A donor with 25 nuclei, in a field

An electron spin 1/2 has H = 80 Sᶻ + Σ A S·I (model values, MHz) with 1 × ⁷⁵As (I = 3/2, A = 15) and 24 × ²⁹Si (I = 1/2, A = 5). Bound the lowest energy E at M = Sᶻ + Σ Iᶻ = −8, 0 and 4.

Bounds are rounded outwards (lower ones down, upper ones up), and the pieces' minima and the coefficients in Hψ/ψ are rounded down. Gains and percentages come from the printed bounds.

A star of bonds has no sign problem, so by Perron–Frobenius each group's total spin K is maximal in the lowest state, K = (3/2, 12). Give each a piece A S·K + βSᶻ − μm, with m = Sᶻ + Kᶻ. These sum to H − μM if Σβ = 80 + μ, and then E ≥ μM + the sum of their minima. Their lower Breit–Rabi levels are −A/4 − μm − ½√(A²(K+½)² + 2Aβm + β²), or AK/2 ± β/2 − μm in the stretched states m = ±(K+½). With μ = 0, β = (63, 17) gives E ≥ −44.857 − 40.462 = −85.319 at every M.

Barta's bound is E ≥ min Hψ/ψ for any ψ > 0, with the off-diagonal elements made negative. View a group as 2K qubits with n up, and take ψ = Π zⁿ. To the diagonal energy, flip-flops add −Σ|A|z(2K − n)/2 with the electron up, and −Σ|A|n/(2z) with it down.

M = −8. The basis state Sᶻ = −1/2, Kᶻ = (3/2, −9) gives E ≤ −(80 + 15×3/2 − 5×9)/2 = −28.75. With μ = −3 the minima are:
  A = 15, β = 14, at m = 0: −3.75 − ½√(30² + 14²) ≥ −20.303
  A = 5, β = 63, at m = −17/2: −1.25 − 25.5 − ½√(62.5² − 5355 + 63²) ≥ −51.852
So E ≥ −20.303 − 51.852 + 24 = −48.155. With z = (1.6, 0.63), Hψ/ψ is at least:
  electron up, Σn = 5: −75.05 + 19.5n₁ + 4.075n₂, least at (0, 5): −54.675
  electron down, Σn = 6: 1.25 − 12.188n₁ − 6.469n₂, least at (3, 3): −54.721
So E ≥ −54.721 by Barta. Diagonalizing 8 states certifies [−43.4952, −43.4951], with ⟨Kᶻ⟩ ≈ (0.31, −8.05).

M = 0. The basis state Sᶻ = −1/2, Kᶻ = (3/2, −1) gives E ≤ −(80 + 15×3/2 − 5×1)/2 = −48.75. With μ = −2 the minima are:
  A = 15, β = 10, at m = 1: −3.75 + 2 − ½√(30² + 300 + 10²) ≥ −19.778
  A = 5, β = 68, at m = −3/2: −1.25 − 3 − ½√(62.5² − 1020 + 68²) ≥ −47.581
So E ≥ −19.778 − 47.581 = −67.359. With z = (2.08, 2.08), Hψ/ψ is at least:
  electron up, Σn = 13: −172.85 + 23.1n₁ + 7.7n₂, least at (0, 13): −72.75
  electron down, Σn = 14: 1.25 − 11.106n₁ − 3.702n₂, least at (3, 11): −72.79
So E ≥ −72.79 by Barta. Diagonalizing 8 states certifies [−62.3800, −62.3799], with ⟨Kᶻ⟩ ≈ (0.93, −0.56).

M = 4. The basis state Sᶻ = −1/2, Kᶻ = (3/2, 3) gives E ≤ −(80 + 15×3/2 + 5×3)/2 = −58.75. With μ = −1.6 the minima are:
  A = 15, β = 16.4, at m = 1: −3.75 + 1.6 − ½√(30² + 492 + 16.4²) ≥ −22.528
  A = 5, β = 62, at m = 5/2: −1.25 + 4 − ½√(62.5² + 1550 + 62²) ≥ −45.469
So E ≥ −22.528 − 45.469 − 6.4 = −74.397. With z = (2.5, 3.6), Hψ/ψ is at least:
  electron up, Σn = 17: −273.5 + 26.25n₁ + 11.5n₂, least at (0, 17): −78
  electron down, Σn = 18: 1.25 − 10.5n₁ − 3.195n₂, least at (3, 15): −78.175
So E ≥ −78.175 by Barta. Diagonalizing 8 states certifies [−69.5942, −69.5941], with ⟨Kᶻ⟩ ≈ (1.13, 3.27).

Each bound's distance from the upper end of E's enclosure, relative to that end's gain below the basis state. The last two bounds optimize a log ψ that is quadratic in the n's:
M | gain | pieces | Barta | quadratic, lower | quadratic, upper
−8 | 14.7451 | 32% | 76% | −43.85 (2.4%) | −43.4876 (0.051%)
0 | 13.6299 | 37% | 76% | −63.07 (5.1%) | −62.3732 (0.049%)
4 | 10.8441 | 44% | 79% | −70.17 (5.3%) | −69.5881 (0.055%)